Second-order bounds on the spin population of Al in AlB⁺

AlB⁺ has a bond of 2.79 Å, with z pointing from Al to B. Ĥ is the Coulomb Hamiltonian of 5 electrons (12 more are frozen) in 8 orbitals: 5σ² 6σ² 7σ¹ of Hartree–Fock (ROHF) in cc-pVTZ, and the 5 virtual combinations closest to the STO-3G space. Its rounded integrals define a finite-basis problem, not the continuum one. Energies are in Eh, with totals counted from E(ROHF) = −266.221 Eh. The spin-averaged Fock levels are 5σ −0.742 (81% on B), 6σ −0.593 (84% on Al), 7σ −0.321 (86% on B), 2π −0.058 (92% on B), 3π 0.025 (92% on Al) and 8σ 0.084 (83% on Al). Percentages are uncertified weights of orbitals on atoms and, below, of vectors in excitations i → a of the ROHF determinant (only the largest are listed).

ψ is the lowest of 264 ²A₁ states (in C₂v), and A is the spin population of Al, n↑ − n↓ on that atom for the largest S_z. Operators are projected on these states. Atomic orbitals are the valence STO-3G functions, projected on the active orbitals and Löwdin-orthogonalized. Enclose ⟨A⟩ in ψ with a width quadratic in the error of the trial states φ: configuration interaction truncated by excitation rank. A sharp floor under the second level may be used. Bounds are rounded outwards. Widths are taken from the printed bounds; other table entries, intermediate steps and diagnostics use unrounded values.

As exceptions, shares of the width and ratios quoted in the text come from the printed numbers. The bound s on the sine of φ's angle to ψ is rounded up.

The one-electron matrix of n↑ has the rounded eigenvalues 0 (×4), 1 (×4). Filling the unrounded ones from either end with 3 up spins and 2 down spins gives A₋ = −2 ≤ A ≤ A₊ = 3. The second ²A₁ level (61% 6σ → 7σ), rounded down, is β = 0.117. A verified Cholesky factorization of Ĥ − β plus a rank-one term proves that only ψ lies below it (this step needs the whole matrix, and is not timed below). Let E and a be the means in φ, r = (Ĥ − E)φ, σ = ‖r‖ and f = (A − a)φ. By Temple and Eckart, the sine of φ's angle to ψ is at most s = σ/√(σ² + (β − E)²).

For x ⊥ φ, subtracting [Ĥ, |x⟩⟨φ| − |φ⟩⟨x|] from A leaves ⟨A⟩ unchanged since ψ is an eigenstate (the hypervirial theorem). In φ, the mean becomes a′ = a − 2⟨r, x⟩ and the spread ρ = ‖f − Kx‖, where K is Ĥ − E projected off φ. Splitting ψ along and across φ then puts ⟨A⟩ between a′ ∓ 2sρ + s²(A∓ − a′ ∓ 2σ‖x‖), and solving Kx ≈ f removes the term linear in s.

CISDTQ has E = −0.0615 and σ = 0.002750, so s = 0.002750/√(0.002750² + 0.1785²) ≈ 0.0155. It has a = 0.19372, ‖f‖ = 0.4278 and ⟨r, f⟩ = −3.28×10⁻⁵. On f, K has mean 0.30629 and root mean square 0.33734, so the best multiple is x = (0.30629/0.33734²) f = 2.69 f, with ρ = 0.4278×√(1 − (0.30629/0.33734)²) ≈ 0.179. With x minimizing ρ among m vectors f, Kf, …:
m | ms | ρ | ‖x‖ | a′ | 2sρ | lower | upper
0 | – | 0.428 | 0 | 0.19372 | 0.0132 | 0.180 | 0.208
1 | 2 | 0.179 | 1.15 | 0.19390 | 0.00553 | 0.187 | 0.201
2 | 5 | 0.0889 | 1.52 | 0.19396 | 0.00274 | 0.1906 | 0.1974
4 | 8 | 0.0284 | 1.73 | 0.19396 | 0.000875 | 0.1925 | 0.1955
8 | 12 | 0.00238 | 1.77 | 0.19393 | 7.35×10⁻⁵ | 0.1933 | 0.1947
16 | 16 | 1.77×10⁻⁵ | 1.77 | 0.19393 | 5.47×10⁻⁷ | 0.1934 | 0.1946

At m = 8 the bounds are 0.19393 − 7.35×10⁻⁵ − 0.000237×(2.194 + 0.0097) and 0.19393 + 7.35×10⁻⁵ + 0.000237×(2.806 + 0.0097). The two terms in ρ are then 10% of the width, against 94% at m = 0. The last x is 44% 7σ → 8σ, 30% 6σ → 7σ and 15% 6σ → 8σ, and its largest contribution to a′ − a is 0.00018 (5σ² 6σ² 7σ → 2π² 3π² 8σ).

Diagonalization gives 0.1939, from which these errors are counted. Each row uses the first m within 15% of its best width, and the last column divides its width by 0.0553, the distance from ROHF's 0.1386 to the uncertified true 0.1939 (A₋ or A₊ marks a bound no better than that):
φ | dimension | σ | s | error of a | of the last a′ | width at m = 0 | m used | lower | upper | relative width
ROHF | 1 | 0.208 | 0.872 | −0.055 | 0.016 | 5.0 | 0 | A₋ | A₊ | 90
CIS | 8 | 0.204 | 0.861 | −0.0020 | 0.0019 | 5.0 | 0 | A₋ | A₊ | 90
CISD | 68 | 0.0586 | 0.317 | −0.013 | −0.00052 | 1.2 | 4 | −0.08 | 0.53 | 11
CISDT | 156 | 0.0525 | 0.286 | 0.00061 | 2.0×10⁻⁵ | 0.90 | 4 | −0.03 | 0.46 | 8.9
CISDTQ | 245 | 0.00275 | 0.0155 | −0.00021 | −1.8×10⁻⁶ | 0.028 | 8 | 0.1933 | 0.1947 | 0.025

For ROHF and CIS the commutator gains less than 15%. From CIS to CISDTQ, s falls 56-fold, the plain width 180-fold and the corrected one 3600-fold. The ROHF value, 0.13855, is first excluded by CISDTQ, and that proves that correlation in this space raises ⟨A⟩ by 0.0548 to 0.0561. ⟨A⟩ is positive, as CISDTQ is the first to prove. Of the uncertified shift, 0.0553, changes of spin occupation (chiefly 5σ +0.006, 6σ +0.012, 7σ −0.023 and 8σ +0.006) supply 0.0127. The other 0.0426 is off-diagonal, A_pq times the spin density matrix, with its largest terms from 7σ–8σ (2×0.314×0.0310 ≈ 0.019), 6σ–7σ (2×0.142×0.0532 ≈ 0.015) and 6σ–8σ (2×0.0353×0.0736 ≈ 0.0052).

Changing Al–B from 2.79 Å, with new orbitals, CISDTQ gives:
Al–B | ROHF | range | s | m | ρ | a′ | lower | upper
2.40 Å | 0.169 | [−2, 3] | 0.020 | 8 | 0.0033 | 0.2535 | 0.2525 | 0.2547
3.30 Å | 0.094 | [−2, 3] | 0.0097 | 8 | 0.0014 | 0.11696 | 0.11673 | 0.11727
3.80 Å | 0.053 | [−2, 3] | 0.0056 | 8 | 0.00068 | 0.06021 | 0.06013 | 0.06031
4.50 Å | 0.017 | [−2, 3] | 0.0025 | 8 | 0.00024 | 0.018167 | 0.018153 | 0.018186

So ⟨A⟩ falls at each step from 2.40 Å to 4.50 Å.